A lower bound worked in full for HPSH⁺, (4e, 4o)

The model geometry is planar Cs, with these bond lengths in Å: P–S 1.99; P–H1 1.43; S–H2 1.36. Angles: H1–P–S 92°, H2–S–P 97°. Dihedral: H1–P–S–H2 180°. H is the Coulomb Hamiltonian of 4 electrons in the 4 natural orbitals of a ¹A′ CASSCF/def2-SVP solution, with 14 inner orbitals (12 a′, 2 a″) kept full.

Orbitals (Cs labels; main atomic weights):
1 (a′): σ(S–H2); S 3p 55%, H2 1s 40%
2 (a″): π(P–S); S 3p 70%, P 3p 29%
3 (a″): π*(P–S); P 3p 66%, S 3p 30%
4 (a′): σ*(S–H2); H2 1s 55%, S 3p 34%

With E_pq = Σ_σ a†_pσ a_qσ, and leaving out the constant energy of the nuclei and inner orbitals, H = Σ h_pq E_pq + ½ Σ (pq|rs)(E_pq E_rs − δ_qr E_ps). The integrals below, rounded to whole millihartrees (mEh), define this finite model, whose lower bounds say nothing about the continuum. Those not related to them by permutation symmetry are zero.
h₁₁ = −2164, h₂₂ = −1748, h₃₃ = −1411, h₄₄ = −1468, h₁₄ = 51, h₂₃ = 232
(11|11) = 591, (22|22) = 390, (33|33) = 372, (44|44) = 614, (11|22) = 349, (11|33) = 302, (11|44) = 578, (22|33) = 355, (22|44) = 346, (33|44) = 300
(12|12) = 14, (13|13) = 9, (14|14) = 150, (23|23) = 103, (24|24) = 13, (34|34) = 11
(11|14) = 53, (11|23) = −88, (12|13) = −10, (12|24) = −11, (12|34) = 9, (13|24) = 9, (13|34) = −8, (14|22) = −56, (14|23) = 28, (14|33) = −46, (14|44) = 84, (22|23) = −52, (23|33) = 3, (23|44) = −91, (24|34) = −11

Enclose its lowest singlet energy E by a trial state and a certificate short enough to check.

Energy bounds are rounded outwards (lower ones down, upper ones up), and floors on eigenvalues and the certificate's constant are rounded down. Gaps come from the printed energies.

The determinant Φ with occupations |2200⟩ has E₀ = 2h₁₁ + 2h₂₂ + (11|11) + (22|22) + 4(11|22) − 2(12|12) = −5475. These orthogonal functions have its spin:
E₃₂²Φ/2, with coupling to Φ (23|23) = 103, lies −2h₂₂ + 2h₃₃ − (22|22) + (33|33) − 4(11|22) + 4(11|33) + 2(12|12) − 2(13|13) = 478 above it
E₄₁²Φ/2, with coupling to Φ (14|14) = 150, lies −2h₁₁ + 2h₄₄ − (11|11) + (44|44) − 4(11|22) + 4(22|44) + 2(12|12) − 2(24|24) = 1405 above it
E₃₂E₄₁Φ, with squared norm 4 and coupling to Φ −2(13|24) + 4(14|23) = 94
E₃₁²E₄₂²Φ/4, with coupling to Φ 0
On Φ and these, H − E₀ has the lower triangle [0; 103, 478; 150, 0, 1405; 94, 94, 94, 4574; 0, 150, 103, 94, 1881]. The coefficients 1, −0.2, −0.1, −0.01, 0.02 give E ≤ −5475 − 39.7858/1.0508 ≤ −5512.86. Full CI, which is numerically exact, gives E ≤ −5513.673, so the correlation energy E₀ − E is 38.673 mEh.

On 4 electrons, H is a sum over pairs of K = (h + h′)/3 + v, where h and h′ act on the pair's two electrons and v is their repulsion. A singlet has on average 3 singlet and 3 triplet pairs. Each costs at least K's lowest eigenvalue for its spin (the D condition). The normalized pair 11 has 2×(−2164)/3 + 591 = −851.7, and 12 has (−2164 − 1748)/3 + 349 ± 14. Here are K's blocks, as rounded lower triangles, each with a floor on its eigenvalues that was proved by exact elimination.
Singlet 11, 14, 22, 23, 33, 44: [−851.7; 99.0, −482.7; 14.0, −15.6, −775.3; −14.1, 18.0, 35.8, −595.0; 9.0, −11.3, 103.0, 113.6, −568.7; 150.0, 142.8, 13.0, −15.6, 11.0, −364.7] ≥ −905.0
Singlet 12, 13, 24, 34: [−941.0; −20.7, −880.7; −50.0, 37.0, −713.0; 37.0, −37.0, −24.7, −648.7] ≥ −956.1
Triplet 12, 13, 24, 34: [−969.0; −0.7, −898.7; 28.0, −19.0, −739.0; −19.0, 21.0, −2.7, −670.7] ≥ −973.7
Triplet 14: at least −782.7
Triplet 23: −801.0
So E ≥ −3×956.1 − 3×973.7 = −5789.4, a gap of 713% of the correlation energy.

Holes give the Q condition. The full shell has the Fock elements F₁₁ = −2164 + 591 + 2×349 − 14 + 2×302 − 9 + 2×578 − 150 = 712, F₂₂ = −1748 + 390 + 2×349 − 14 + 2×355 − 103 + 2×346 − 13 = 612, F₃₃ = −1411 + 372 + 2×302 − 9 + 2×355 − 103 + 2×300 − 11 = 752, F₄₄ = −1468 + 614 + 2×578 − 150 + 2×346 − 13 + 2×300 − 11 = 1420, F₁₄ = 3 and F₂₃ = −154, and the energy tr(h + F) = −3295. Its 4 holes have −F for h and the same repulsion, and form 3 singlet and 3 triplet pairs.
Singlet 11, 14, 22, 23, 33, 44: [116.3; 73.5, 17.3; 14.0, −15.6, −18.0; −14.1, 18.0, −0.9, 3.3; 9.0, −11.3, 103.0, 76.8, −129.3; 150.0, 117.4, 13.0, −15.6, 11.0, −332.7] ≥ −400.6
Singlet 12, 13, 24, 34: [−78.3; −46.7, −177.0; −68.0, 37.0, −318.3; 37.0, −55.0, −50.7, −413.0] ≥ −440.4
Triplet 12, 13, 24, 34: [−106.3; −26.7, −195.0; 46.0, −19.0, −344.3; −19.0, 39.0, −28.7, −435.0] ≥ −447.6
Triplet 14: at least −282.7
Triplet 23: at least −202.7
So E ≥ −3295 − 3×440.4 − 3×447.6 = −5959.0, a gap of 1152%.

Subtracting squares first does better. Let γ_pq = ⟨E_pq⟩ and Γ_pq,rs = Σ_στ ⟨a†_pσ a†_qτ a_sτ a_rσ⟩ = Γ_qp,sr = Γ_rs,pq in a real state, so that ⟨H⟩ = Σ h_pq γ_pq + ½ Σ (pr|qs) Γ_pq,rs. ‖B‖² is ⟨B†B⟩ summed over any spin components, P†_pq = a†_p↑a†_q↓ + a†_q↑a†_p↓ (one term if p = q), and σ_pq = a†_p σ a_q with Pauli's matrices.
s₁ = ‖P†₁₁ + 0.74P†₁₄ + 0.11P†₄₄‖² = 2.1073 − 1.5476γ₁₁ − 0.5597γ₄₄ − 1.6428γ₁₄ + 0.5Γ₁₁,₁₁ + 0.5476Γ₁₄,₁₄ + 0.5476Γ₁₄,₄₁ + 0.00605Γ₄₄,₄₄ + 1.48Γ₁₁,₁₄ + 0.11Γ₁₁,₄₄ + 0.1628Γ₁₄,₄₄
s₂ = ‖P†₂₂ + 0.21P†₃₃ + 0.1P†₁₁ + 0.07P†₄₄‖² = 1.059 − 0.01γ₁₁ − γ₂₂ − 0.0441γ₃₃ − 0.0049γ₄₄ + 0.005Γ₁₁,₁₁ + 0.5Γ₂₂,₂₂ + 0.02205Γ₃₃,₃₃ + 0.00245Γ₄₄,₄₄ + 0.1Γ₁₁,₂₂ + 0.021Γ₁₁,₃₃ + 0.007Γ₁₁,₄₄ + 0.21Γ₂₂,₃₃ + 0.07Γ₂₂,₄₄ + 0.0147Γ₃₃,₄₄
s₃ = ‖σ₁₄ − 0.11σ₄₁ + 0.07σ₂₃ − 0.03σ₃₂‖² = 0.0363γ₁₁ + 0.0027γ₂₂ + 0.0147γ₃₃ + 3γ₄₄ − 2.0242Γ₁₄,₁₄ − 1.0121Γ₁₄,₄₁ − 0.0116Γ₂₃,₂₃ − 0.0058Γ₂₃,₃₂ + 0.66Γ₁₁,₄₄ + 0.1508Γ₁₂,₃₄ + 0.0754Γ₁₂,₄₃ − 0.2932Γ₁₃,₂₄ − 0.1466Γ₁₃,₄₂ + 0.0126Γ₂₂,₃₃
s₄ = ‖E₁₄ + 0.26E₂₃ + 0.13E₃₂ + 0.13E₄₁‖² = 0.0169γ₁₁ + 0.0169γ₂₂ + 0.0676γ₃₃ + γ₄₄ + 1.0169Γ₁₄,₄₁ + 0.0845Γ₂₃,₃₂ + 0.26Γ₁₁,₄₄ + 0.3276Γ₁₂,₄₃ + 0.5538Γ₁₃,₄₂ + 0.0676Γ₂₂,₃₃
s₅ = ‖E₁₂ − 0.86E₁₃ + 0.63E₄₃‖² = γ₂₂ + 1.1365γ₃₃ − 1.72γ₂₃ + Γ₁₂,₂₁ + 0.7396Γ₁₃,₃₁ + 0.3969Γ₃₄,₄₃ − 1.72Γ₁₂,₃₁ + 1.26Γ₁₃,₂₄ − 1.0836Γ₁₃,₃₄
s₆ = ‖E₁₃ + 0.79E₁₂ + 0.11E₄₃‖² = 0.6241γ₂₂ + 1.0121γ₃₃ + 1.58γ₂₃ + 0.6241Γ₁₂,₂₁ + Γ₁₃,₃₁ + 0.0121Γ₃₄,₄₃ + 1.58Γ₁₂,₃₁ + 0.1738Γ₁₃,₂₄ + 0.22Γ₁₃,₃₄
s₇ = ‖P†₂₂ + 0.52P†₂₃ + 0.21P†₃₃‖² = 1.5849 − 1.2704γ₂₂ − 0.3145γ₃₃ − 1.2584γ₂₃ + 0.5Γ₂₂,₂₂ + 0.2704Γ₂₃,₂₃ + 0.2704Γ₂₃,₃₂ + 0.02205Γ₃₃,₃₃ + 1.04Γ₂₂,₂₃ + 0.21Γ₂₂,₃₃ + 0.2184Γ₂₃,₃₃
s₈ = ‖E₂₄ − 0.7E₃₄ − 0.46E₂₁‖² = 0.2116γ₁₁ + 1.49γ₄₄ − 0.92γ₁₄ + 0.2116Γ₁₂,₂₁ + Γ₂₄,₄₂ + 0.49Γ₃₄,₄₃ − 0.92Γ₁₂,₂₄ + 0.644Γ₁₃,₂₄ − 1.4Γ₂₄,₄₃
s₉ = ‖P†₁₁ − 0.12P†₂₂ + 0.1P†₄₄ + 0.03P†₃₃‖² = 1.0253 − γ₁₁ − 0.0144γ₂₂ − 0.0009γ₃₃ − 0.01γ₄₄ + 0.5Γ₁₁,₁₁ + 0.0072Γ₂₂,₂₂ + 0.00045Γ₃₃,₃₃ + 0.005Γ₄₄,₄₄ − 0.12Γ₁₁,₂₂ + 0.03Γ₁₁,₃₃ + 0.1Γ₁₁,₄₄ − 0.0036Γ₂₂,₃₃ − 0.012Γ₂₂,₄₄ + 0.003Γ₃₃,₄₄

In ⟨H⟩ − 127.9s₁ − 137s₂ − 109s₃ − 140s₄ − 24.2s₅ − 13.3s₆ − 36.4s₇ − 23s₈ − 10s₉, these coefficients change:
constant: −2.1073×127.9 − 1.059×137 − 1.5849×36.4 − 1.0253×10 ≥ −482.56
γ₁₁: −2164 + 1.5476×127.9 + 0.01×137 − 0.0363×109 − 0.0169×140 − 0.2116×23 + 10 ≈ −1965.88
γ₂₂: −1748 + 137 − 0.0027×109 − 0.0169×140 − 24.2 − 0.6241×13.3 + 1.2704×36.4 + 0.0144×10 ≈ −1599.77
γ₃₃: −1411 + 0.0441×137 − 0.0147×109 − 0.0676×140 − 1.1365×24.2 − 1.0121×13.3 + 0.3145×36.4 + 0.0009×10 ≈ −1445.53
γ₄₄: −1468 + 0.5597×127.9 + 0.0049×137 − 3×109 − 140 − 1.49×23 + 0.01×10 ≈ −1896.91
γ₁₄: 102 + 1.6428×127.9 + 0.92×23 ≈ 333.27
γ₂₃: 464 + 1.72×24.2 − 1.58×13.3 + 1.2584×36.4 ≈ 530.42
Γ₁₁,₁₁: 295.5 − 0.5×127.9 − 0.005×137 − 0.5×10 ≈ 225.87
Γ₁₂,₂₁: 14 − 24.2 − 0.6241×13.3 − 0.2116×23 ≈ −23.37
Γ₁₃,₃₁: 9 − 0.7396×24.2 − 13.3 ≈ −22.2
Γ₁₄,₁₄: 578 − 0.5476×127.9 + 2.0242×109 ≈ 728.6
Γ₁₄,₄₁: 150 − 0.5476×127.9 + 1.0121×109 − 1.0169×140 ≈ 47.91
Γ₂₂,₂₂: 195 − 0.5×137 − 0.5×36.4 − 0.0072×10 ≈ 108.23
Γ₂₃,₂₃: 355 + 0.0116×109 − 0.2704×36.4 ≈ 346.42
Γ₂₃,₃₂: 103 + 0.0058×109 − 0.0845×140 − 0.2704×36.4 ≈ 81.96
Γ₂₄,₄₂: 13 − 23 = −10
Γ₃₃,₃₃: 186 − 0.02205×137 − 0.02205×36.4 − 0.00045×10 ≈ 182.17
Γ₃₄,₄₃: 11 − 0.3969×24.2 − 0.0121×13.3 − 0.49×23 ≈ −10.04
Γ₄₄,₄₄: 307 − 0.00605×127.9 − 0.00245×137 − 0.005×10 ≈ 305.84
Γ₁₁,₁₄: 106 − 1.48×127.9 ≈ −83.29
Γ₁₁,₂₂: 14 − 0.1×137 + 0.12×10 = 1.5
Γ₁₁,₃₃: 9 − 0.021×137 − 0.03×10 ≈ 5.82
Γ₁₁,₄₄: 150 − 0.11×127.9 − 0.007×137 − 0.66×109 − 0.26×140 − 0.1×10 ≈ 25.63
Γ₁₂,₂₄: −22 + 0.92×23 = −0.84
Γ₁₂,₃₁: −20 + 1.72×24.2 − 1.58×13.3 = 0.61
Γ₁₂,₃₄: 18 − 0.1508×109 ≈ 1.56
Γ₁₂,₄₃: 56 − 0.0754×109 − 0.3276×140 ≈ 1.92
Γ₁₃,₂₄: 18 + 0.2932×109 − 1.26×24.2 − 0.1738×13.3 − 0.644×23 ≈ 2.34
Γ₁₃,₃₄: −16 + 1.0836×24.2 − 0.22×13.3 ≈ 7.3
Γ₁₃,₄₂: 56 + 0.1466×109 − 0.5538×140 ≈ −5.55
Γ₁₄,₄₄: 168 − 0.1628×127.9 ≈ 147.18
Γ₂₂,₂₃: −104 − 1.04×36.4 ≈ −141.86
Γ₂₂,₃₃: 103 − 0.21×137 − 0.0126×109 − 0.0676×140 − 0.21×36.4 + 0.0036×10 ≈ 55.78
Γ₂₂,₄₄: 13 − 0.07×137 + 0.012×10 = 3.53
Γ₂₃,₃₃: 6 − 0.2184×36.4 ≈ −1.95
Γ₂₄,₄₃: −22 + 1.4×23 = 10.2
Γ₃₃,₄₄: 11 − 0.0147×137 − 0.003×10 ≈ 8.96
Sharing each, unrounded, among its equal moments gives new integrals, and a new K.
Singlet 11, 14, 22, 23, 33, 44: [−858.86; 19.66, −511.08; 1.50, −15.56, −850.06; −14.14, 18.00, 24.71, −586.72; 5.82, −11.31, 55.78, 123.64, −599.34; 25.63, 182.62, 3.53, −15.56, 8.96, −652.93] ≥ −863.05
Singlet 12, 13, 24, 34: [−862.92; 0.71, −857.34; −0.87, −1.60, −829.56; 1.74, 13.19, 2.50, −824.18] ≥ −863.03
Triplet 12, 13, 24, 34: [−816.18; 0.10, −812.94; 0.03, 3.95, −809.56; −0.18, −5.90, −7.70, −804.11] ≥ −816.20
Triplet 14: at least −606.92
Triplet 23: at least −750.64
So E ≥ −482.56 − 3×863.05 − 3×816.20 = −5520.31, a gap of 17%, and with the short trial state −5520.31 ≤ E ≤ −5512.86.

What each square buys, with the weights optimized afresh each time:
square | E ≥ with those up to it | E ≥ with all but it
s₁ | −5639.0 | −5606.1
s₂ | −5618.7 | −5579.3
s₃ | −5585.4 | −5542.4
s₄ | −5554.8 | −5551.7
s₅ | −5545.2 | −5554.3
s₆ | −5539.2 | −5540.2
s₇ | −5529.7 | −5537.6
s₈ | −5522.4 | −5525.6
s₉ | −5520.2 | −5522.4

A semidefinite program over all squares of aa, a†a† and a†a (DQG) certifies −5514.858 (a gap of 3.1%, in 0.02 s). Adding T1 and T2′, the sums of two squares of cubic operators whose three-electron terms cancel, gives −5513.681 (a gap of 0.021%, in 0.06 s).